Boundary terms in a cluster bound for the ionic Hubbard model on the two-leg ladder with flux π at n = 1

Spin-½ electrons move on an infinite one-dimensional lattice with sites A, B, C and D in each cell. Each cell's bonds, with the far end's cell offset in brackets, are of two types:
  α: A–C, C–A(1), with t = 1; B–D, D–B(1), with t = −1
  β (rungs): A–B, C–D, with t = 1
Each site has three bonds.

  H = −Σ_bonds t T_ij + Σ_sites [(U/2) q_i² + ε q_i],

with T_ij = Σ_σ (c†_iσ c_jσ + h.c.) and q_i = n_i − 1. Here U = 3; ε = 2 on A and D; ε = −2 on B and C. There is n = 1 electron per site, and e is the ground-state energy per site.

Take the cluster A0 B0 C0 D0 A1 B1, with sites numbered 1 to 6 in that order. Sites are named by position, so B1 is site B of cell 1. Which equalities between the means of equivalent operators raise its lower bound on e most, once the weights of H's own terms are optimized?

Bounds are rounded outwards (lower ones down, upper ones up). Gaps and percentages come from the printed numbers.

Averaging a ground state over the lattice's symmetries keeps its energy and gives equivalent terms equal means. The equivalent sites are A ~ D and B ~ C. Symmetries may change signs of c, so within a type a hopping on a bond of opposite t counts with a minus sign. So if a cluster operator h has the same total coefficient, for each type of term, as one cell of H − μ Σ q_i, then 4e = ⟨h⟩, which is at least the lowest level λ of h over all sectors of particle number and Sᶻ. Each bound has its own best μ, and a cluster's means refer to a mixture of the lowest states of h with the right density. The cluster has the bonds α 13 24 35 46, β 12 34 56. Equal weights give
  h = −(T_13 + T_35) + (T_24 + T_46) − (2/3)(T_12 + T_34 + T_56) + (q_1² + q_2² + q_3² + q_4² + q_5² + q_6²) + (4/3)(q_1 + q_4 + q_5) − (4/3)(q_2 + q_3 + q_6) − μ[(2/3)(q_1 + q_2 + q_3 + q_4 + q_5 + q_6)],
and e ≥ −1.77377 at μ ≈ 0.00. The largest sector has 400 states. Some of the means that should agree are (uncertified)
  q_1² 0.610, q_4² 0.539;
  q_1 −0.559, q_4 −0.434;
  q_2² 0.610, q_3² 0.539;
  q_2 0.559, q_3 0.434;
  T_12 1.083, T_34 0.744.
The optimized weights, at μ = 0, round to
  h = −2(T_13 + T_35)/2 + 2(T_24 + T_46)/2 − 2 T_34 + 0.3(q_1² + q_5²)/2 + 2.7 q_4² + 0.3(q_2² + q_6²)/2 + 2.7 q_3² + 0.24(q_1 + q_5)/2 + 3.76 q_4 − 0.24(q_2 + q_6)/2 − 3.76 q_3.
With 0, 1, 2, … electrons the lowest levels are about 6.00, −1.24, −4.79, −5.61, −6.32, −6.462, −6.465, −6.462, −6.32, −5.61, −4.79, −1.24, 6.00. The proved minimum gives e ≥ −6.46487/4 ≥ −1.61622. A separate certificate, not shown, has less rounded coefficients, and its own minimum over all particle numbers gives −1.61604.

Upper bounds come from trial states. Uncorrelated sites, filled at random so as to minimize just the on-site terms, have energy −0.5. A Hartree–Fock state with no appreciable local spins and about equal densities on equivalent sites gives e ≤ −1.54046. Matrix-product states of bond dimension 16, 40 and 100 give e ≤ −1.57280, −1.57655 and −1.57677. A gap is the distance from a lower bound to −1.57677, relative to the energy −0.5 + 1.57677 = 1.07677 gained over the uncorrelated sites.

If operators F and G are equivalent in the lattice, a multiple of F − G may be added to h, and the best one forces ⟨F⟩ = ⟨G⟩. The sign changes can also make a mean vanish. Such operators are left out here, although forcing them to zero may gain more than any of these relations. Below, operators are averaged over the permutations generated by (1 5)(2 6). We write S_i for the spin at i, P_ij = c†_i↑ c†_i↓ c_j↓ c_j↑ + h.c., X_ij = Σ_σ (c†_iσ c_jσ + h.c.)(n_i,−σ − ½), Y_ij = Σ_σ (c†_iσ c_jσ + h.c.)(n_i,−σ − n_j,−σ)², S_ij = ½ c†_i σ c_j + h.c. (σ being the Pauli matrices) and R_kij = c†_k↑ c†_k↓ (c_i↓ c_j↑ + c_j↓ c_i↑) + h.c. For the five types of operator whose means disagree most, among simple ones on up to three orbitals, imposing just the most violated relation gives
  Y_12 − Y_34, with mean 0.084: e ≥ −1.61484;
  S_3·S_4 − S_1·S_2, with mean 0.059: e ≥ −1.61577;
  q_2 q_1² − q_3 q_4², with mean 0.046: e ≥ −1.61556;
  q_4 q_3² − q_1 q_2², with mean 0.046: e ≥ −1.61556;
  q_3 q_4 − q_1 q_2, with mean 0.046: e ≥ −1.61578.
Each step below makes such trials and keeps the best, reoptimizing all coefficients. An arrow is a translation, and ~ another symmetry.
step | F | G | their sites | ⟨F⟩, ⟨G⟩ before | both after | lower bound | its rise as a share of the starting gap
1 | Y_12 | Y_34 | A0 B0 ~ C0 D0 | 0.845, 0.761 | 0.765 | −1.61484 | 3.1%
2 | −R_314 | R_214 | C0 A0 D0 ~ B0 A0 D0 | −0.178, −0.206 | −0.184 | −1.61406 | 2.0%
3 | R_123 | −R_423 | A0 B0 C0 ~ D0 B0 C0 | 0.204, 0.178 | 0.183 | −1.61341 | 1.7%
4 | X_43 | X_12 | D0 C0 ~ A0 B0 | −0.290, −0.312 | −0.292 | −1.61302 | 1.0%
5 | q_1 q_2 | q_3 q_4 | A0 B0 ~ C0 D0 | −0.344, −0.363 | −0.363 | −1.61252 | 1.3%
6 | X_24 | −X_31 | B0 D0 ~ C0 A0 | −0.289, −0.299 | −0.297 | −1.61185 | 1.7%
7 | X_13 | −X_42 | A0 C0 ~ D0 B0 | −0.290, −0.298 | −0.297 | −1.61130 | 1.4%
8 | −R_324 | R_213 | C0 B0 D0 ~ B0 A0 C0 | 0.009, −0.003 | 0.007 | −1.61118 | 0.3%
9 | −S_4·S_13 | S_1·S_24 | D0 A0 C0 ~ A0 B0 D0 | −0.008, −0.017 | −0.012 | −1.61093 | 0.6%
10 | −S_3·S_14 | S_2·S_14 | C0 A0 D0 ~ B0 A0 D0 | 0.195, 0.189 | 0.194 | −1.61075 | 0.5%
11 | P_34 | P_12 | C0 D0 ~ A0 B0 | 0.078, 0.061 | 0.078 | −1.61066 | 0.2%
12 | q_2 T_13 | −q_3 T_24 | B0 A0 C0 ~ C0 B0 D0 | 0.513, 0.504 | 0.507 | −1.61051 | 0.4%

At step 6 the largest mismatch, 0.014 between q_2 T_14 and −q_3 T_14, would have gained 0.00008, against 0.00067 for the one kept.

Optimizing the weights of H's terms imposes 6 relations and gives −1.61604. Whole families add to that:
family | more relations | lower bound | share of that gap closed
+ X_ij | 6 | −1.61193 | 10%
+ q_i q_j² | 6 | −1.61252 | 9.0%
+ R_kij | 6 | −1.61417 | 4.8%
+ Y_ij | 2 | −1.61484 | 3.1%
+ S_k·S_ij | 6 | −1.61489 | 2.9%
+ q_k² S_i·S_j | 6 | −1.61529 | 1.9%
+ q_i² q_j² | 2 | −1.61544 | 1.5%
+ q_k S_i·S_j | 6 | −1.61562 | 1.1%
+ q_k T_ij | 6 | −1.61569 | 0.9%
+ q_k² T_ij | 6 | −1.61571 | 0.8%
+ S_i·S_j | 2 | −1.61577 | 0.7%
+ q_i q_j | 2 | −1.61578 | 0.7%
+ q_k q_i q_j | 2 | −1.61587 | 0.4%
+ P_ij | 2 | −1.61594 | 0.3%
+ the families on up to two orbitals together | 22 | −1.61126 | 12%
+ the families on up to three orbitals together | 60 | −1.60960 | 16%
The first eight families' largest mismatches at the optimized weights are X_43 −0.293 against X_12 −0.336; q_4 q_3² −0.360 against q_1 q_2² −0.406; R_123 0.211 against −R_423 0.178; Y_12 0.845 against Y_34 0.761; S_1·S_23 −0.187 against −S_4·S_23 −0.201; q_1² S_3·S_4 −0.065 against q_4² S_1·S_2 −0.098; q_1² q_2² 0.428 against q_3² q_4² 0.385; q_4 S_1·S_2 0.088 against q_1 S_3·S_4 0.059.
The last row took 2 s from a warm start, and the twelve chosen relations reach 86% of its gain over their starting point.

The gap 0.03283 of the best bound splits among the terms of H by the difference of their uncertified means (each T as on the first bond of its type):
term | coefficient per site | mean in the bound | in the best trial state | part of the gap
q_i² on A and D | 0.75 | 0.5815 | 0.5962 | 0.011
q_i on A and D | 1 | −0.5181 | −0.5373 | −0.019
q_i² on B and C | 0.75 | 0.5815 | 0.5962 | 0.011
q_i on B and C | −1 | 0.5181 | 0.5373 | −0.019
T_ij on α bonds | −1 | 0.9653 | 0.8824 | 0.083
T_ij on β bonds | −0.5 | 0.9607 | 1.0282 | −0.034

Result: −1.60960 ≤ e ≤ −1.57677, a gap of 3.0%. The lower bound comes from adding the families on up to three orbitals together, by a separate certificate that is not shown. The best mean-field energy found, −1.54046, is too high by 0.03631 to 0.06914.